Temple's bound with a proved gap for a 12-site piece of the triangular lattice in the Hubbard model

The sites, with one orbital each, lie on a triangular grid:

 1   2   3
   4       5   6
     7   8   9
  10  11  12

The 19 nearest-neighbour bonds are 1–2–3, 5–6, 7–8–9, 10–11–12, 1–4, 2–4, 3–5, 4–7, 5–8, 5–9, 6–9, 7–10, 7–11, 8–11, 8–12 and 9–12. The Hamiltonian is H = −t Σ hᵢⱼ + U Σ nᵢ↑nᵢ↓, where hᵢⱼ = Σσ (c†ᵢσ cⱼσ + h.c.) hops along a bond. Here t = 1 and U = 6, so energies are in units of t.

With four electrons and total spin 0, this finite lattice model has 1,716 multiplets, with energies E₀ ≤ E₁ ≤ …. We bound E₀ from both sides, using only products of the Hamiltonian with vectors.

Bounds are rounded outwards: lower ones (including Temple's ρ) down, and upper ones (the mean energies) up. Differences and percentages come from the printed numbers.

Temple's inequality says that a state with mean energy m and variance σ² gives E₀ ≥ m − σ²/(ρ − m), provided that m < ρ ≤ E₁. It follows from ⟨(H − E₀)(H − ρ)⟩ ≥ 0. A Ritz value for E₁ is an upper bound, so it can't serve as ρ. But the repulsion is positive, so no level Eⱼ falls as U grows, and at U = 0 all are known. The one-electron levels are −3.6010, −2.2964, −2.0990, −0.6674, −0.4199, 0.1987, 0.7942, 1, 1.3071, 1.6354, 1.8819 and 2.2665. Listing their occupations from the lowest up, the free singlets begin:

level | occupations | energy
E₀ | 22 | −11.7948
E₁ | 211 | −11.5974
E₂ | 202 | −11.4000
E₃ | 121 | −10.2928
E₄ | 2101 | −10.1658
E₅ | 112 | −10.0954

The free E₁ gives ρ = −11.598, but at U = 6 the best trial state has m = −10.6162379, which is above it. So start from E₃ ≥ −10.293 and raise U in steps, with the start and the steps planned from the numerical low spectrum up to the final U. Eⱼ ≥ x means that at most j levels lie below x, so finding i of them in a window under x leaves at most j − i below the window, there and at all larger U. Residuals verify each value to 10⁻⁴ (0.02 s in all, without the planning).

U | known | eigenvalues found below that | conclusion
3.6 | E₃ ≥ −10.293 | −10.3134 | E₂ ≥ −10.314
5.5 | E₂ ≥ −10.314 | −10.3189 | E₁ ≥ −10.319

So ρ = −10.319 is valid at U = 6, whereas such a chain from E₂ is estimated to end near −11.42. The trial states are Lanczos vectors grown from the free ground singlet, which has Σ⟨nᵢ↑nᵢ↓⟩ = 0.0290 + 0.0381 + 0.0004 + 0.0740 + 0.0281 + 0.0091 + 0.0453 + 0.0642 + 0.0563 + 0.0059 + 0.0264 + 0.0186 = 0.3954, and so m ≈ −11.7948 + 6×0.3954. The tridiagonal matrix begins with −9.42, 1.28, 6.64, 1.38, 0.33 on its diagonal and 3.29, 4.06, 8.81, 5.54 beside it. Lehmann's bound is Temple's for the vector of the same Krylov space that makes it highest. Widths are shares of the 1.19 that m gains in all.

Lanczos steps | m ≥ E₀ | σ² | ρ − m | Temple | width | Lehmann | width
0 | −9.422 | 10.9 | −0.897 | no bound | – | no bound | –
1 | −10.3551 | 1.22 | 0.0361 | −44.2 | 2844% | −43.3 | 2768%
2 | −10.432 | 0.375 | 0.113 | −13.8 | 283% | −13.02 | 217%
3 | −10.485 | 0.229 | 0.166 | −11.87 | 116% | −11.30 | 68%
4 | −10.520 | 0.151 | 0.201 | −11.28 | 64% | −10.88 | 30%
6 | −10.567 | 0.123 | 0.248 | −11.07 | 42% | −10.71 | 12%
8 | −10.594 | 0.0534 | 0.275 | −10.79 | 16% | −10.650 | 4.7%
10 | −10.6058 | 0.0257 | 0.2868 | −10.696 | 7.6% | −10.628 | 1.9%
12 | −10.6117 | 0.0137 | 0.2927 | −10.659 | 4.0% | −10.6211 | 0.79%
15 | −10.6149 | 0.00359 | 0.2959 | −10.628 | 1.1% | −10.6175 | 0.22%
20 | −10.61619 | 0.000220 | 0.29719 | −10.61694 | 0.063% | −10.61643 | 0.020%
25 | −10.6162379 | 0.0000013 | 0.2972379 | −10.616243 | 0.00043% | −10.616241 | 0.00026%

Taking E₀ ≈ −10.6162379, after eight steps the upper bound is off by 0.022 and Temple's by 0.17. The inequality allows the admixed states to sit at ρ, 0.297 above E₀, while their typical excitation energy σ²/(m − E₀) is 0.0534/0.022 ≈ 2.4. The numerical E₁ ≈ −10.260 in place of ρ would narrow Temple's last bracket by a factor of 1.20. Temple's last bound is −10.616243, and Lehmann's best gives −10.616241 ≤ E₀ ≤ −10.6162379. This singlet is nondegenerate, with the next at least 0.2972379 higher.